Delsarte–Yudin and Cohn–Woo three-point bounds for 18 axes on ℝP⁷ with the Riesz repulsion 1/r²

N = 18 undirected axes in ℝ⁸ act as classical particles. Two at an angle θ have the distance r = sin θ. The energy E sums 1/r² over all 153 pairs, and E₀ is its minimum.

Bounds are rounded outwards (lower ones down, upper ones up). The percentages that pairs and triples leave or close come from the printed bounds.

With t = cos²θ, a pair has f(t) = 1/(1 − t). The zonal polynomials of ℝP⁷ are P₁ = (8t − 1)/7, P₂ = (40t² − 20t + 1)/21, P₃ = (896t³ − 840t² + 180t − 5)/231, P₄ = (3840t⁴ − 5376t³ + 2240t² − 280t + 5)/429, … By the addition theorem, each structure factor S_k = 1 + (1/9) Σ_pairs P_k(t) is a sum of squares. For h = Σ c_k P_k,
E = 162 c₀ − 9 h(1) + Σ_pairs (f − h) + 9 Σ_(k≥1) c_k S_k,
so E₀ ≥ 162 c₀ − 9 h(1) if h ≤ f and c₁, c₂, … ≥ 0.

Where should h touch f? The uniform moments are ⟨t^j⟩ = 1/8, 3/80, … If S₁ to S_m vanished, a particle's 17 partners would have Σ t^j = 18⟨t^j⟩ − 1 = 5/4, −13/40, … up to j = m. Rule m, the Gauss or Radau quadrature for these sums, puts w partners at each root t of a polynomial. As f's derivatives are nonnegative, its Hermite interpolant there is an h ≤ f. Each has c_k ≥ 0, and proves E₀ ≥ 9 Σ w f. The last column is the rule's own 1 + Σ w P_(m+1)(t), which no real configuration can make negative. All entries are calculated from the unrounded t and w.
m | polynomial | t (w) | f(t) | lower bound | S_(m+1)
1 | 68t − 5 | 0.074 (17) | 1.079 | 165.142 | 0.79
At m = 2, the rule has a root outside (0, 1). Rule 1 has S₃ = 1.3, S₄ = 0.78, S₅ = 1.1, S₆ = 0.95, S₇ = 1.0, and nothing negative up to k = 12, so by duality those degrees add nothing.

The tangent at t = 0.07 is, to 5 decimals,
h = 1.07527 + 1.1562(t − 0.07)
= 0.99433 + 1.1562t
= 1.13886 + 1.01168 P₁.
Here f − h = (t − 0.07)² f⁽²⁾(ξ)/2 ≥ 0, h(1) = 2.15054 and E₀ ≥ 165.14.

Rule 1 needs equiangular axes with Σ_z (x·z)(z·y) = (9/4) x·y. Among the 16 triangles on a pair, positive minus negative products of cosines would number (1/4)/√t = 0.922, so 8.461 would be positive, which isn't an integer. About one particle, each of its partners would see others at azimuthal cosines 0.213 (×8.461), −0.372 (×7.539), so (from the unrounded values) their structure factors on S⁶ would start 0, 0, 1.04, 0.73, 1.24, 1.34.

For three distinct particles x, y, z let u = x·y, v = x·z, p = y·z − uv and q = (1 − u²)(1 − v²). The zonal polynomials of the azimuths about x become Q₀ = 1, Q₁ = p, Q₂ = (7p² − q)/6, Q₃ = (3p³ − pq)/2, Q₄ = (33p⁴ − 18p²q + q²)/16, Q₅ = (143p⁵ − 110p³q + 15pq²)/48, … Averaged over triples, for i, j of the parity of k, M_k[i, j] = 16⟨u^i v^j Q_k⟩ + ⟨u^(i+j) (1 − u²)^k⟩ is positive semidefinite, by the same addition theorem, and the Gram determinant requires q ≥ p². A semidefinite program adds this up to total degree D, and interval arithmetic verifies its bound (D = 20 lost precision and is left out).
D | moments | nearest shells t (w) with w > 0.06, uncertified | lower bound | seconds
8 | 14 | 0.07 (17) | no gain | 0.3
12 | 33 | 0.07 (17) | no gain | 0.9
16 | 63 | 0.07 (17) | no gain | 1.8

The best of 1000 numerical descents has, numerically, 6 kinds of site (4 + 4 + 4 + 2 + 2 + 2), with t from 0.018 to 0.140. Its verified energy gives 165.142 ≤ E₀ ≤ 165.296. Random positions average 183.60, so the correlation energy (the amount that the upper bound saves) is 18.30. Pairs alone leave 0.84% of the correlation energy. Triples close 0% of that at D = 8, 0% at D = 12 and 0% at D = 16, leaving 0.84%.